Ground state of 27 particles with the Yukawa repulsion exp(−2r)/r on a spherical cap

27 identical classical particles lie on the part z ≥ 1/2 of the sphere ρ² + z² = 1 (ρ is the distance from the z axis). Each of the 351 pairs adds v = exp(−2r)/r, with r the straight-line distance. Enclose the lowest energy E₀ over all configurations.

Bounds, including the cost of any other n, are rounded outwards (lower ones down, upper ones up). Gaps come from the printed bounds.

The tangent in r² at r = 1.25 gives v ≥ 0.18058 − 0.073549r² (rounded outwards). All points lie in a ball of squared radius 0.75, so Σ_pairs r² ≤ 546.75, and E₀ ≥ 23.1. A regular 27-gon at ρ = 0.86 has the distances 0.2, 0.397, 0.588, 0.772, 0.945, 1.106, 1.251, 1.38, 1.49, 1.579, 1.648, 1.694, 1.717. Unrounded, they give v = 3.36, 1.14, 0.524, 0.277, 0.160, 0.0991, 0.0655, 0.0459, 0.0341, 0.0269, 0.0225, 0.0199, 0.0188, so E₀ ≤ 156.5.

The best of 600 numerical descents (point group Cs), with its particles grouped by place on the meridian, and with distances and energies from the unrounded positions:
particles | ρ | z | azimuths φ (°) | nearest r | Σv within
2 | 0.194 | 0.981 | 5 185 | 0.388 | 1.1840
8 | 0.55 to 0.58 | 0.81 to 0.84 | 29 73 117 162 209 253 297 342 | 0.41 to 0.43 | 11.0784
17 | 0.866 | 0.5 | 0 21 43 64 85 106 127 148 169 191 212 233 254 275 296 317 339 | 0.31 to 0.32 | 42.4120
Pairs between rows add 8.9630 (1 with 2), 4.9040 (1 with 3), 33.5735 (2 with 3). The total, verified and rounded up, gives E₀ ≤ 102.115.

Let K(x, x′) = Σ_m K_m(s, s′) cos m(φ − φ′), s being the place on the meridian. If each K_m is a positive semidefinite form in a few functions of s, then Σ_ij K, with i = j included, is a sum of squares. Subtracting it and sharing the one-body terms among the pairs gives E₀ ≥ 351 min [v − 2K(x, x′) + W(x) + W(x′)] with W = −K(x, x)/26. With functions adapted to the trial configuration above, a semidefinite program picks K at sampled positions, and the minimum is then bounded rigorously on small cells that cover all positions. Its dual, the relaxed optimum, is a pair distribution that no configuration need have. The table gives its (uncertified) particle count and mean z in zones cut midway between the rows above. Gaps are relative to 27a|v′(a)| = 73.2, with a = 0.319 the median nearest distance.
functions for m = 0, 1, … | relaxed optimum | lower bound | gap | seconds
4 2 2 1 1 | 0.91 at 0.96, 3.85 at 0.89, 22.24 at 0.5 | 72.8 | 40% | 5.1
5 3 3 2 2 1 1 1 | 1.04 at 0.99, 6.47 at 0.86, 19.49 at 0.5 | 91.5 | 15% | 5.4
6 5 4 4 3 3 2 2 2 1 1 1 | 2.01 at 0.98, 7.37 at 0.83, 17.62 at 0.5 | 100.58 | 2.1% | 6.5
9 7 7 6 5 5 4 4 4 3 3 2 2 1 1 1 1 | 2.24 at 0.98, 7.9 at 0.82, 16.86 at 0.5 | 102.039 | 0.10% | 12
11 10 9 9 8 8 7 6 6 6 5 5 4 4 3 3 3 2 2 1 1 1 1 | 2.21 at 0.98, 7.92 at 0.82, 16.87 at 0.5 | 102.061 | 0.074% | 23

A harmonic costs nothing on a thin ring where its own sum vanishes. On the trial's largest row, the unrounded angles give Σ_ij cos m(φ − φ′) = 4×10⁻⁵, 0.01, 9×10⁻⁶, 9×10⁻⁵, 7×10⁻⁷, 0.002, 8×10⁻⁵, 0.01, 0.01, 9×10⁻⁵, 0.01, 4×10⁻⁶, 0.0001, 0.0003 for m = 1 to 14. Of the best kernel's gap of 0.054 (with shares from unrounded values), 17% is the trial's Σ_ij K, led by m = 4 (5%) and m = 8 (4%). Passing from sampled positions to whole cells loses 69%, and the rest is pairs above the minimum.

The number n of particles with z > cos(13π/48) ≈ 0.659 is 10 in the trial and 10.13 in the best kernel's relaxed optimum. Once n is fixed, pairs with two, one or no particles there can have separate minima. For n = 10 a new kernel gives 45 × 0.280834 + 170 × 0.291944 + 136 × 0.292622 ≥ 102.064. One more kernel is made for n = 0 to 9 together and one for n = 11 to 27 together (86 s in all), and each n takes the best bound from any kernel, the earlier ones included:
n | E, at least
0 to 7 | 104.126
8 | 103.392
9 | 102.554
10 | 102.064
11 | 102.265
12 | 102.760
13 to 27 | 103.251
Every ground state thus has n = 10, and any other n costs at least 0.15 more. In all, 102.064 ≤ E₀ ≤ 102.115, a gap of 0.070% against the tangent's 108%.